Hyperradial lower bounds for the N–N–N trimer, with and without a three-body force

Three point particles, N–N–N (N is a nucleon with a spin-averaged force), are at rest in the continuum with no orbital angular momentum, symmetric in their positions. They have ħ²/2m = 20.735, and the model potential
v(r) = −141 exp(−1.4r).
A three-body term W exp(−ρ²) depends on the hyperradius, ρ² = Σ|rᵢ − R|², where R is the centre of mass. Energies are in MeV and lengths in fm. Bound the ground-state energy E for W = −40, 0 and 20.

Bounds are rounded outwards (lower ones down, upper ones up), with Hall–Post levels rounded down and the K = 0 averages up. Gaps come from the printed numbers.

Pairs. With its coefficients rounded (the levels use them unrounded), an exact identity for the kinetic energy reads 27.65 (p₁₂² + p₁₃² + p₂₃²), with p₁₂ = (p₁ − p₂)/2 and likewise (Hall–Post). The pairs' lowest levels then give E ≥ 3 × (−4.25) = −12.75 for W ≥ 0, and a negative W can be added at its full depth.

The hyperradial bound. At fixed ρ, let U(ρ) be the lowest level of 20.735(ℒ² + 15/4)/ρ² + Σv, where the hyperangular Laplacian ℒ² is K(K + 4) on harmonics of degree K. Replacing that operator by U can only lower H, so E is above the lowest level of −20.735 d²/dρ² + U plus the three-body term. Truncating the harmonics would overestimate U. Instead, the harmonics left out lend their excess kinetic energy to the pairs, a share γ to each. With P the projector on those kept, v becomes the Schur complement [P(v + γ)⁻¹P]⁻¹ − γ, which underestimates U. Any fixed K fails far out. There one cuts a cap around each pair's collisions, with Neumann edges, and solves that pair alone, which holds for all larger ρ too. Below, the average over shapes is an uncertified overestimate of U, and the rest are lower bounds; a dash leaves it to the caps.
ρ | K = 0 average | K ≤ 6 | K ≤ 16 | K ≤ 36 | K ≤ 96 | caps
0.5 | 90.76 | 90.69 | 90.69 | 90.69 | 90.69 | −290.2
0.7 | −12.94 | −13.05 | −13.05 | −13.05 | −13.05 | −235.8
1.1 | −42.14 | −42.48 | −42.45 | −42.45 | −42.45 | −162.6
1.4 | −36.08 | −36.72 | −36.62 | −36.62 | −36.62 | −124.5
1.8 | −25.41 | −26.69 | −26.31 | −26.31 | −26.31 | −88.34
2.4 | −13.98 | – | −15.41 | −15.40 | −15.40 | −54.43
3.4 | −5.13 | – | −7.11 | −7.07 | −7.07 | −25.40
5 | −1.02 | – | – | −3.05 | −3.05 | −9.54
9 | 0.22 | – | – | – | −1.16 | −2.40
16 | 0.17 | – | – | – | −0.65 | −0.94
40 | 0.04 | – | – | – | – | −0.49
The well's bottom is at least −42.76, near ρ = 1.1. Concavity in v carries the bounds between grid points, and the radial problem uses a fine step function below them, or below the 15/4 term plus Σ min v where that is higher.

Lower bounds on E, each with its gap to the best upper bound (under Results), relative to that bound's size. Except for Hall–Post, a time covers only that row's new bounds on U, without the radial problem:
method | W = −40 | W = 0 | W = 20 | time
Hall–Post | −52.75 (257%) | −12.75 (18%) | −12.75 (36%) | <0.01 s
caps and min v | −142 (860%) | −129 (1090%) | −123 (1214%) | 3.9 s
K ≤ 6 | −47.3 (220%) | −45.7 (322%) | −45.0 (381%) | 1.1 s
K ≤ 16 | −15.62 (5.6%) | −12.54 (16%) | −11.61 (24%) | 1.7 s
K ≤ 36 | −14.90 (0.74%) | −10.95 (1.0%) | −9.465 (1.1%) | 2.7 s
K ≤ 96 | −14.90 (0.74%) | −10.94 (0.92%) | −9.463 (1.1%) | 8.4 s
At W = 0 the hyperradial bound passes Hall–Post at K ≤ 16.

Temple's bound is not used, as ⟨H²⟩ was not available in closed form. Upper bounds ⟨H⟩ come from sums of correlated Gaussians, each timed from an already tuned start:
W | Gaussians | ⟨H⟩ | time
−40 | 16 | −14.79 | 0.6 s
−40 | 48 | −14.79 | 4.7 s
0 | 16 | −10.84 | 0.4 s
0 | 48 | −10.84 | 4.3 s
20 | 16 | −9.363 | 0.4 s
20 | 48 | −9.363 | 4.8 s

Results. The deepest pair is in [−0.4637, −0.4636]. For W = −40, −14.90 ≤ E ≤ −14.79 (the trial state's rms ρ is 2.13); a function of ρ alone reaches −13.9. For W = 0, −10.94 ≤ E ≤ −10.84 (the trial state's rms ρ is 2.45); a function of ρ alone reaches −9.8. For W = 20, −9.463 ≤ E ≤ −9.363 (the trial state's rms ρ is 2.62); a function of ρ alone reaches −8.24.